Spin- and valley-polarized electrons in graphene's n = 1 Landau level at ν = 3/5 with Coulomb repulsion: bounds in the thermodynamic limit

Spin- and valley-polarized electrons are restricted to graphene's n = 1 Landau level of the infinite plane, at filling ν = 3/5. In units of the magnetic length ℓ and e²/ℓ, the potential's Fourier transform is 2πf(q)/q with f = 1, the level's form factor is F(q) exp(−q²/4) with F = 1 − (1/4) q², and a uniform background cancels the q = 0 term. Bound e, the least energy per particle of a translation-invariant state.

Bounds are rounded outwards (lower ones down, upper ones up). Gaps come from the printed numbers.

A full level has the exchange energy −X, with X = ½∫ f F² exp(−q²/2) dq ≈ 0.43083 (rounded up), and uniform Hartree–Fock has e₀ = −νX ≈ −0.2585. Fourier components b_G of the local filling add Σ b_G² U(G)/(2ν), where U is the direct minus the exchange potential. These periodic states (the crystals are triangular), averaged over translations, bound e from above. Each shows its first shells with |b_G| > 0.002, with U at the unrounded G, and r collects the other shells and the rounding.
Stripes of wave number 1.5, G ≈ 1.50, 3.00, 4.50: e₀ + (5/6)·[2·0.303²·(−0.628) + 2·0.094²·(−0.388) + 2·0.062²·(−0.237) + r] ≤ −0.363, with r ≈ −0.002.
Hole crystal, G ≈ 1.70, 2.95, 3.41: e₀ + (5/6)·[6·0.193²·(−0.623) + 6·0.048²·(−0.396) + 6·0.018²·(−0.332) + r] ≤ −0.3798, with r ≈ −0.0003.
Two-hole bubbles, G ≈ 1.20, 2.09, 2.41: e₀ + (5/6)·[6·0.177²·(−0.557) + 6·0.012²·(−0.562) + 6·0.042²·(−0.496) + r] ≤ −0.362, with r ≈ −0.014.
Three-hole bubbles, G ≈ 0.98, 1.70, 1.97: e₀ + (5/6)·[6·0.174²·(−0.398) + 6·0.019²·(−0.623) + 6·0.047²·(−0.585) + r] ≤ −0.338, with r ≈ −0.014.

The pair projector on relative angular momentum m has the Fourier transform 4π L_m(q²) exp(−q²/2), with Laguerre's L_m. A positive-definite interaction costs at least its Hartree energy less its self-energy, which for that projector is ν − (−1)^m per particle. Pairs with even m don't occur, so their energies can be changed freely, and the others can be lowered. So add any pair energies w_m with w_m ≤ 0 for odd m and P(q) = f F² + 2q Σ w_m L_m(q²) ≥ 0 for q ≥ 0. As hole pairs can't be negative, the number of pairs per particle at each odd m is also at least 2(2ν − 1)/ν = 2/3. Then e ≥ −X − (2/5) Σ_even w_m + (14/15) Σ_odd w_m.
With w₀, …, w₂ = −0.063, −0.024, 0, Σ w_m L_m(x) = −0.087 + 0.024 x, at x = q². An exact root count shows P ≥ 0, with a local minimum of 0.0022 at q ≈ 1.82. So e ≥ −0.43083 + (−2/5)·(−0.063) + (14/15)·(−0.024) ≥ −0.4281.
With w₀, …, w₄ = −0.1635, −0.0646, −0.0256, 0, 0.0026, Σ w_m L_m(x) = −0.2511 + 0.1054 x − 0.01 x²/2! − 0.0104 x³/3! + 0.0026 x⁴/4!, at x = q². An exact root count shows P ≥ 0, with local minima of 0.00028 at q ≈ 1.72 and 0.00054 at q ≈ 3.00. So e ≥ −0.43083 + (−2/5)·(−0.1865) + (14/15)·(−0.0646) ≥ −0.4166.

The table gives the best such bound, with w_m to six places, as more m are used, so its rows are separate certificates that can beat the more coarsely rounded working above. It also describes the dual optimum (uncertified): the rings where P = 0, which carry all its structure factor, and its pairs per particle in each channel, which would be 6/5 without correlations.
m ≤ | e ≥ | gap | first rings, q | pairs, m = 1, 3, … | time
0 | −0.4309 | 42% | – | – | 60 ms
2 | −0.4278 | 40% | 1.82 | 0.67 | 0.1 s
4 | −0.4165 | 30% | 1.71, 3.01 | 0.67, 1.26 | 0.3 s
6 | −0.4165 | 30% | 1.72, 3.01 | 0.67, 1.26, 2.48 | 0.2 s
8 | −0.4165 | 30% | 1.71, 3.01 | 0.67, 1.26, 2.46, 0.67 | 0.3 s
12 | −0.4157 | 30% | 1.68, 2.50, 3.17 | 0.67, 1.35, 2.11, 0.72 | 0.3 s
20 | −0.4157 | 30% | 1.68, 2.49, 3.17 | 0.67, 1.35, 2.11, 0.71 | 0.4 s
32 | −0.4156 | 30% | 1.67, 2.33, 2.75 | 0.67, 1.36, 2.08, 0.73 | 1 s
So −0.4156 ≤ e ≤ −0.3798, with the lower bound from the row m ≤ 32, whose own certificate isn't printed. Gaps are shares of e₀ − (−0.3798) = 0.1213, and include the trial state's error.

Other fillings, with m ≤ 20:
ν | e ≥ | e ≤ | best state tried
1/6 | −0.2992 | −0.2868 | electron crystal
1/4 | −0.3525 | −0.3263 | electron crystal
1/3 | −0.3890 | −0.3462 | electron crystal
2/5 | −0.4081 | −0.3544 | electron crystal
1/2 | −0.4262 | −0.3613 | electron crystal